A donor in a parabolic dot and a tilted magnetic field

The dot has frequency 0.5 along an axis at sin²θ = 0.36 to z, and 0.25 across it, and B = 1 lies along z. In effective atomic units and without spin, H = ½(p + A)² + 0.065x² + 0.03125y² + 0.09125z² + 0.09xz − 1/r, with A = (−½y, ½x, 0). Enclose E, the lowest level with even parity under inversion, in the 3D continuum.

Bounds, including intermediate ones, are rounded outwards (lower ones down, upper ones up). Gaps and percentages come from the printed numbers.

Expanded, H = H₀ − 1/r with H₀ = ½p² + 0.19x² + (5/32)y² + 0.09125z² + 0.09xz + ½L_z. Its normal modes have Ω⁶ − 1.375Ω⁴ + 0.21766Ω² − 1/1024 = 0, or Ω = 0.067979, 0.42083 and 1.0924. So its spectrum in the sector starts at E₀ ≈ 0.7906.

By the diamagnetic inequality, 0.395(p + A)² − 1/r ≥ −0.5/0.79. The rest of H is at least 0.266, so E ≥ −0.367. Giving 0.095p² to the attraction puts its level n = 1 at −0.5/0.19. Then H₀ − 0.095p² has Ω⁶ − 1.20875Ω⁴ + 0.1516975Ω² − 1.009336e-5 = 0, or Ω = 0.0081591, 0.37704 and 1.0327, so it's at least 0.708. Together, E ≥ −1.924. From above, the trial function e^(−λr) with nℓ, m = 1s, 0 has ⟨H⟩ = 0.5λ² − λ + 0.4375/λ², and λ = 1.4 gives E ≤ −0.196.

To prove E ≥ ε, show that H − ε has no negative eigenvalue. For a share t of the kinetic energy, write H − ε = [t(p² + λ²)/2 − 1/r] + W. The bracket is diagonal in the Sturmians, which are Coulomb functions with the common exponent λ and ⟨1/r⟩ = 1. Its entries are tλn − 1, with n = radial nodes + ℓ + 1, so only the first few are negative. If W ≥ 0, then W ≥ WP(PWP)⁻¹PW for any projector P (Aronszajn), and with P on a few Sturmians that leaves a finite matrix. For one function φ, with w = ⟨s, Wφ⟩ on each Sturmian s, the determinant changes sign, so that one negative eigenvalue is lifted, if ⟨φ, Wφ⟩ + Σw²/(tλn − 1) < 0. Sturmians left out of a table have w = 0.

Take t = 0.194, λ = 3.5 and ε = −0.52. Then H₀ − 0.097p² has Ω⁶ − 1.20525Ω⁴ + 0.1504928Ω² − 5.655853e-6 = 0, or Ω = 0.00613136, 0.376067 and 1.03140, so it's at least 0.70679. That is at least ε + tλ²/2 = 0.66825, so W ≥ 0. For the single Sturmian φ with nℓ, m = 1s, 0, which L_z annihilates,
  Wφ = [2.821/r − 5.605 + 0.19x² + (5/32)y² + 0.09125z² + 0.09xz]φ.
The table has each operator's element between s and φ at λ = 1. By scaling, w is their sum with the weights −5.605/3.5 ≈ −1.6014, 0.19/3.5³ ≈ 0.0044315, 0.15625/3.5³ ≈ 0.0036443, 0.09125/3.5³ ≈ 0.0021283 and 0.09/3.5³ ≈ 0.0020991, plus 2.821 for s = φ.
s (nℓ, m) | overlap | x² | y² | z² | xz | w | tλn − 1 | w²/(tλn − 1)
1s, 0 | 1 | 1 | 1 | 1 | 0 | 1.230 | −0.321 | −4.713
2s, 0 | −√2/2 | −3√2/2 | −3√2/2 | −3√2/2 | 0 | 1.111 | 0.358 | 3.448
3s, 0 | 0 | √3 | √3 | √3 | 0 | 0.01767 | 1.037 | 3.0e-4
3d, 2 | 0 | 3/2 | −3/2 | 0 | 0 | 0.001181 | 1.037 | 1.3e-6
3d, 1 | 0 | 0 | 0 | 0 | −3/2 | −0.003149 | 1.037 | 9.6e-6
3d, 0 | 0 | −√6/2 | −√6/2 | √6 | 0 | −0.004678 | 1.037 | 2.1e-5
3d, −1 | 0 | 0 | 0 | 0 | 3/2 | 0.003149 | 1.037 | 9.6e-6
3d, −2 | 0 | 3/2 | −3/2 | 0 | 0 | 0.001181 | 1.037 | 1.3e-6
4s, 0 | 0 | −1/2 | −1/2 | −1/2 | 0 | −0.005102 | 1.716 | 1.5e-5
4d, 2 | 0 | −√6/4 | √6/4 | 0 | 0 | −4.821e-4 | 1.716 | 1.4e-7
4d, 1 | 0 | 0 | 0 | 0 | √6/4 | 0.001285 | 1.716 | 9.6e-7
4d, 0 | 0 | 1/2 | 1/2 | −1 | 0 | 0.001910 | 1.716 | 2.1e-6
4d, −1 | 0 | 0 | 0 | 0 | −√6/4 | −0.001285 | 1.716 | 9.6e-7
4d, −2 | 0 | −√6/4 | √6/4 | 0 | 0 | −4.821e-4 | 1.716 | 1.4e-7
The last column and ⟨φ, Wφ⟩ = 1.230 add up to −0.035 < 0. That lifts the bracket's only negative entry, so E ≥ −0.52.

A mixture φ = Σ c·s does better, at t = 0.19, λ = 3 and ε = −0.36. Then H₀ − 0.095p² has Ω⁶ − 1.20875Ω⁴ + 0.1516975Ω² − 1.009336e-5 = 0, or Ω = 0.00815913, 0.377041 and 1.03273, so it's at least 0.70896. That covers ε + tλ²/2 = 0.495. With ⟨X⟩ for ⟨s, Xφ⟩ at λ = 3,
  w = ⟨s, Wφ⟩ = 2.43·n·c − 4.14⟨1⟩ + 0.19⟨x²⟩ + 0.15625⟨y²⟩ + 0.09125⟨z²⟩ + 0.09⟨xz⟩, as L_z annihilates φ.
s (nℓ, m) | c | ⟨1⟩ | ⟨x²⟩ | ⟨y²⟩ | ⟨z²⟩ | ⟨xz⟩ | w | tλn − 1 | w²/(tλn − 1)
1s, 0 | 6 | 2.4714 | 0.37936 | 0.37936 | 0.37936 | 0 | 4.514 | −0.43 | −47.39
2s, 0 | −2 | −2.7475 | −0.98992 | −0.98992 | −0.98992 | 0 | 1.222 | 0.14 | 10.67
3s, 0 | 0 | 0.8165 | 1.111 | 1.111 | 1.111 | 0 | −2.894 | 0.71 | 11.80
3d, 2 | 0 | 0 | 0.7262 | −0.7262 | 0 | 0 | 0.02451 | 0.71 | 8.5e-4
3d, 1 | 0 | 0 | 0 | 0 | 0 | −0.7262 | −0.06536 | 0.71 | 0.0060
3d, 0 | 0 | 0 | −0.59292 | −0.59292 | 1.1858 | 0 | −0.09709 | 0.71 | 0.013
3d, −1 | 0 | 0 | 0 | 0 | 0 | 0.7262 | 0.06536 | 0.71 | 0.0060
3d, −2 | 0 | 0 | 0.7262 | −0.7262 | 0 | 0 | 0.02451 | 0.71 | 8.5e-4
4s, 0 | 0 | 0 | −0.5825 | −0.5825 | −0.5825 | 0 | −0.2548 | 1.28 | 0.051
4d, 2 | 0 | 0 | −0.5210 | 0.5210 | 0 | 0 | −0.01758 | 1.28 | 2.4e-4
4d, 1 | 0 | 0 | 0 | 0 | 0 | 0.5210 | 0.04689 | 1.28 | 0.0017
4d, 0 | 0 | 0 | 0.4254 | 0.4254 | −0.8508 | 0 | 0.06966 | 1.28 | 0.0038
4d, −1 | 0 | 0 | 0 | 0 | 0 | −0.5210 | −0.04689 | 1.28 | 0.0017
4d, −2 | 0 | 0 | −0.5210 | 0.5210 | 0 | 0 | −0.01758 | 1.28 | 2.4e-4
5s, 0 | 0 | 0 | 0.11712 | 0.11712 | 0.11712 | 0 | 0.05124 | 1.85 | 0.0014
5d, 2 | 0 | 0 | 0.1200 | −0.1200 | 0 | 0 | 0.004050 | 1.85 | 8.9e-6
5d, 1 | 0 | 0 | 0 | 0 | 0 | −0.1200 | −0.01080 | 1.85 | 6.3e-5
5d, 0 | 0 | 0 | −0.09799 | −0.09799 | 0.1960 | 0 | −0.01604 | 1.85 | 1.4e-4
5d, −1 | 0 | 0 | 0 | 0 | 0 | 0.1200 | 0.01080 | 1.85 | 6.3e-5
5d, −2 | 0 | 0 | 0.1200 | −0.1200 | 0 | 0 | 0.004050 | 1.85 | 8.9e-6
Here Σ cw = 24.64 and the last column sums to −24.83. Their total is negative, so E ≥ −0.36.

Now P takes all Sturmians with n ≤ N. The upper bound is Rayleigh–Ritz's in the same shells, with its own λ, and both are checked in interval arithmetic.
N | functions | λ | t | lower | upper | gap/binding | seconds, given λ
1 | 1 | 3.5 | 0.194 | −0.51 | −0.196 | 0.31 | 0.02
2 | 2 | 3.5 | 0.165 | −0.303 | −0.2216 | 0.080 | 0.02
3 | 8 | 2.5 | 0.2 | −0.241 | −0.2277 | 0.013 | 0.02
5 | 29 | 2.5 | 0.19 | −0.22965 | −0.229131 | 5.1e-4 | 0.02
7 | 72 | 2.5 | 0.19 | −0.229236 | −0.2292198 | 1.6e-5 | 0.03
10 | 190 | 3 | 0.19 | −0.22922240 | −0.22922227 | 1.3e-7 | 0.1
With E₀ ≈ 0.790590149, the binding energy obeys 1.01981241 ≤ E₀ − E ≤ 1.01981255, and relative gaps use its lower end. The earlier lower bounds fall short of the best upper one by 14% (diamagnetic inequality), 166% (shared kinetic energy), 29% (one-function projection) and 13% (mixture).

Perturbation theory from −1/2 adds 0.4375 at first order, and −0.6859 (ℓ = 0) and −0.04544 (ℓ = 2) at second order. Its total, −0.794, is below the best lower bound by 55% of the binding energy.

Keeping only the lowest angular momenta, at N = 7 and the same λ, with t searched afresh:
max ℓ | its weight in ψ at N = 10 (uncertified) | lower | upper
0 | 0.9975 | −0.2393 | −0.2258
2 | 0.0024 | −0.22934 | −0.229189
4 | 1.4e-5 | −0.229237 | −0.2292195

The best Ritz function's moments (uncertified), with the first trial's in brackets, are ⟨1/r⟩ ≈ 1.29 (1.40), ⟨x²⟩ ≈ 0.460 (0.510), ⟨y²⟩ ≈ 0.484 (0.510), ⟨z²⟩ ≈ 0.535 (0.510), ⟨xz⟩ ≈ −0.0354 (0) and ⟨L_z⟩ ≈ −0.00100 (0).

Other levels, bounded the same way:
sector | level | lower | upper | level − E ≥ | ≤
odd ℓ | 1 | 0.2757 | 0.2758 | 0.5049 | 0.5051

Varying a factor on the confining frequencies:
factor | E₀ | binding at least | at most
0.3 | 0.5716 | 0.892 | 0.921
0.7 | 0.6888 | 0.9666 | 0.9667
1 | 0.7906 | 1.0198 | 1.0199
1.4 | 0.9409 | 1.0890 | 1.0891